Bose–Hubbard model on the checkerboard lattice at filling 2

Each site of the infinite checkerboard lattice (a square lattice with both diagonals in every second square) holds any number of bosons, n = b†b. A site has 4 square bonds and 2 diagonal bonds.
H = −Σ_square K_ij − Σ_diagonal K_ij + Σ u_i, with K_ij = b_i†b_j + h.c. and u = 50n(n − 1).
Bound e, the lowest energy per site at mean density ⟨n⟩ = 2.

Bounds and percentage ranges are rounded outwards (lower ends down, upper ends up). Gaps and other percentages come from the printed numbers.

Anderson's bound writes H as a sum of overlapping cluster Hamiltonians h, each at least its lowest level. A chemical potential handles the density: replacing u by v = u − 110n shifts e by −220. Each h conserves N = Σ n, so small N can be diagonalized (levels at or near the minimum are rounded down, to certified floors). For the tail of large N, h is bounded by a sum of one-site floors, since ±K_ij ≤ n_i + n_j.
A square bond has h = −K₁₂ + (1/6)(v₁ + v₂). On |2, 2⟩, |3, 1⟩, |4, 0⟩ (symmetrized) it is [−40, −2√3, 0; −2√3, −70/3, −2; 0, −2, 80/3]. For N = 0…4 the lowest levels are 0, −19.333, −36.903, −40.418, −40.6937. For whole n the floor is (25/3)n² − (83/3)n ≥ 10n − 42 on each end, so h ≥ 10N − 84, which is at least −34 from N = 5 on.
A diagonal bond has the same h as a square bond.
So e ≥ 220 + 2 × (−40.6937) − 40.6937 ≥ 97.918.

For the star of bonds around a site, let h be 0.84u − 123.9n at the centre, plus the mean of 0.11u − 12n − 2K over its 4 square neighbours, plus the mean of 0.05u − 6n − K over its 2 diagonal neighbours. For N = 0…17 the lowest levels are 0, −123.912, −163.881, −167.055, −170.175, −173.239, −176.246, −179.19, −182.067, −182.768, −183.339, −183.772, −184.077, −184.251, −184.2812, −182.538, −180.58, −178.375, and none is below −175.972 from there to N = 20. For whole n the floor is 42n² − 168.9n ≥ 3n − 175.8 on the centre, 1.375n² − 4.875n ≥ 3n − 11.25 on each of 4 tips and 1.25n² − 4.75n ≥ 3n − 12 on each of 2 tips, so h ≥ 3N − 244.8, which is at least −181.8 from N = 21 on. The stars add up to H with u replaced by u − 141.9n, so e ≥ 283.8 − 184.2812 ≥ 99.518.

Trial states bound e from above. The best Gutzwiller product of one-site states that was found has n = 2. On-site energy 100 and hopping 0 give e ≤ 100.000. Products of clusters of 2 sites, holding 1/4 of the square bonds, give 99.941. Those of 3 sites, holding 1/3 of the square bonds and 1/3 of the diagonal bonds, give 99.875. Those of 4 sites, holding 1/2 of the square bonds and 1/2 of the diagonal bonds, give 99.801. A pair gas starts from n = 2 everywhere, with energy 100. Exciting a bond to (|3, 1⟩ + |1, 3⟩)/√2 costs Δ = 100, with matrix element τ = 2√3 on square and diagonal bonds. Let ψ be the square root of a distribution that excites disjoint bonds with weight y² each, y = 0.034. As ψ ≥ 0 and no off-diagonal element of H is positive, other hops can be dropped, and a bond that is excited with probability w adds at most w(Δ − 2τ/y). The monomer–dimer recursion gives w ≥ 0.001141. With 2 and 1 bonds per site that adds at most −0.355, so e ≤ 99.645.

In the table, a cluster's bonds first have equal weights within a class, each with its share of its ends. Then each u, n and bond gets its own weight. The chemical potential is optimized for every entry. Sectors up to the listed N (lower for a row's smaller clusters) are certified one by one, on symmetric states, which hold the lowest level by Perron–Frobenius. A star's rim is the bonds among its tips. A 4-clique is four mutually bonded sites. Gaps from the reweighted bounds to 99.645 are relative to T = 0.698, the size of the retained hopping energy in the pair gas.
clusters | sites | N ≤ | states in the largest sector | e ≥ (equal) | e ≥ (reweighted) | gap | seconds
bonds | 2, 2 | 24 | 13 | 97.919 | 97.919 | 247% | 0.2
triangles | 3 | 9 | 30 | 98.771 | 98.771 | 125% | 0.09
4-rings + diagonal bonds | 4, 2 | 12 | 72 | 98.569 | 98.593 | 151% | 0.2
4-cliques | 4 | 12 | 72 | 99.120 | 99.120 | 75% | 0.08
stars | 7 | 20 | 10529 | 99.352 | 99.520 | 18% | 4
stars with their rims | 7 | 20 | 36617 | 99.287 | 99.520 | 18% | 40

Once averaged over the lattice's symmetries, a state has the same ⟨n⟩, ⟨u⟩ and ⟨K⟩ throughout each class, and reweighting exploits that. The optimum of the equally weighted stars has these uncertified averages:
part | averages | its best share of the class's u or K
α: 1 site of degree 6 | ⟨n⟩ = 2.00, ⟨u⟩ = 101.15 | 0.84
β: 4 sites of degree 1 | ⟨n⟩ = 2.00, ⟨u⟩ = 100.28 | 0.11
γ: 2 sites of degree 1 | ⟨n⟩ = 2.00, ⟨u⟩ = 100.28 | 0.05
4 square bonds α–β | ⟨K⟩ = 0.45 | 1.00
2 diagonal bonds α–γ | ⟨K⟩ = 0.45 | 1.00
After reweighting, ⟨u⟩ = 100.64 on sites, ⟨K⟩ = 0.37 on square bonds and ⟨K⟩ = 0.37 on diagonal bonds. Leaving the weights of n or of u unoptimized gives 99.391 or 99.352. With all weights free, also making equivalent sites agree on every P(n) up to n = 5 adds nothing visible. At the reweighted optimum (99.520) the 7-site cluster has N = 14. Thus 99.520 ≤ e ≤ 99.645, and the Gutzwiller bound is too high by 50% to 69% of T.

With the hopping scaled by s, using reweighted 4-cliques:
s | e ≥ | Gutzwiller e ≤ | its largest |⟨b⟩|
1/4 | 99.952 | 100.000 | 0
1/2 | 99.800 | 100.000 | 0
3/4 | 99.528 | 100.000 | 0
5/4 | 98.560 | 100.000 | 0
3/2 | 97.836 | 100.000 | 0
2 | 95.872 | 99.573 | 0.65
As e is concave in s, the true hopping energy at s = 1 is at least (97.836 − 99.645)/0.5 = −3.618 and at most (99.645 − 99.952)/0.75 < −0.409.